A moment hierarchy for spins 1 on a polyhedron of 4 triangles, 6 pentagons and 1 hexagon

All 15 sites have spin s = 1. H = Σ J Sᵢ·Sⱼ over 24 bonds:
J = 1 on the path 1–2–…–15, 1–3, 1–6, 2–8, 4–9, 5–11, 5–12, 7–13, 7–14, 9–15, 10–15
It has 1.4×10⁷ states and 6 site symmetries. Enclose its ground-state energy E₀.

Bounds are rounded outwards (lower ones down, upper ones up). Gaps and percentages come from the printed bounds.

Luttinger–Tisza. As a matrix, J + diag(μ) ⪰ 0 for μ = 1.59 on {1,2,3}, 2.48 on {4,6,8}, 2.33 on {5,7,9} and 2.01 on {10…15}. Then H + ½Σ μSᵢ² is a sum of squares, and E₀ ≥ −½Σ μ s(s+1) = −½(3×1.59×2 + 3×2.48×2 + 3×2.33×2 + 6×2.01×2) ≥ −31.260. With s² instead, unentangled states have ⟨H⟩ ≥ −15.630.

Or split H into solvable pieces and their symmetry images, and add up the minima. S(A) sums the spins on the sites A:
  S₄·S(3,5,9) ≥ −1×(3 + 1) = −4; likewise S₆·S(1,5,7) and S₈·S(2,7,9)
  0.5 S(1,2,3)² ≥ 0
  0.5 S(5,11,12)² ≥ 0; likewise S(7,13,14)² and S(9,10,15)²
  S₁₀·S₁₁ ≥ −1×(1 + 1) = −2; likewise S₁₂·S₁₃ and S₁₄·S₁₅
Subtract the squares' s(s+1) terms, 6×2 = 12. So E₀ ≥ −3×4 − 3×2 − 12 = −30. Luttinger–Tisza's optimum would make S₄·S(3,5,9) ≈ −4.95, below its minimum.

Singlets on 1–6, 2–8, 4–5, 7–14, 9–15, 10–11, 12–13 give E₀ ≤ −7×2 = −14.

Matrix-product states of spin 0 keeping 10, 30, 100 and 300 multiplets (5 s) certify E₀ ≤ −21.185, −21.588, −21.699 and −21.702. From below, minimize ⟨H⟩ over moments that obey ⟨O†O⟩ ≥ 0 for O in a growing span of operators, and two commutator conditions that any ground state meets. Quadratics are Sᵢ·Sⱼ, Sᵢ×Sⱼ and the symmetric traceless tensors SᵢᵃSⱼᵇ (also with i = j). Gaps are relative to the best trial energy, −21.702:
  the identity and the 15 spins, which is Luttinger–Tisza with the best μ (22 moments, <0.1 s): E₀ ≥ −31.136, gap 43%
  + quadratics on the 24 bonds (235 moments, 0.1 s): E₀ ≥ −23.771, gap 9.5%
  + quadratics on 66 pairs within distance 2 (810 moments, 0.8 s): E₀ ≥ −23.459, gap 8.1%
  + quadratics on all 105 pairs (996 moments, 2 s): E₀ ≥ −23.171, gap 6.8%
  + ⟨[H, Sᵢ·Sⱼ×Sₖ]⟩ = 0 (996 moments, 2 s): E₀ ≥ −23.125, gap 6.6%
  + ⟨[O†, [H, O]]⟩ ≥ 0 (996 moments, 8 s): E₀ ≥ −22.910, gap 5.6%
  + Sᵢ(Sⱼ·Sₖ) and Sᵢ·Sⱼ×Sₖ on connected sites (3709 moments, 30 s): E₀ ≥ −22.433, gap 3.4%
So −1.4956 ≤ E₀/15 ≤ −1.4468. Entanglement gains at least −15.63 + 21.702 = 6.072, and the enclosure's width, 0.731, is 12% of that.

The quadratics gain 7.965 in reaching −23.171. That bound falls to −23.785 (8% of the gain lost) without Sᵢ·Sⱼ, falls to −27.448 (54% of the gain lost) without Sᵢ×Sⱼ and falls to −23.283 (1% of the gain lost) without the tensors.

Uncertified mean ⟨Sᵢ·Sⱼ⟩ in the last relaxation (trial state in brackets), for 39 of the 105 pairs:
  distance 1: −0.718 (−0.701) on 3 pairs like 1–2, −1.173 (−0.984) on 3 pairs like 1–6, −1.088 (−1.168) on 6 pairs like 4–5, −0.487 (−0.334) on 6 pairs like 5–11, −1.433 (−1.362) on 3 pairs like 10–11, −1.004 (−1.183) on 3 pairs like 10–15
  distance 2: 0.183 (0.047) on 6 pairs like 1–4
  distance 3: −0.378 (−0.105) on 3 pairs like 1–9
  distance 4: 0.206 (0.017) on 6 pairs like 1–10
The pieces' gap of 38% arises as the trial state's unrounded correlations give S₄·S(3,5,9) ≈ −3.32 against −4, 0.5 S(1,2,3)² ≈ 0.90 against 0, 0.5 S(5,11,12)² ≈ 1.1 against 0 and S₁₀·S₁₁ ≈ −1.36 against −2.

With ⟨H⟩ at most the trial energy, quadratics and commutators certify that in any ground state ⟨Sᵢ·Sⱼ⟩, averaged over the 6 pairs like 5–11, is in [−1.088, −0.048], out of [−2, 1]. Likewise S(S+1) ≤ 7.8, so the total spin is at most 2.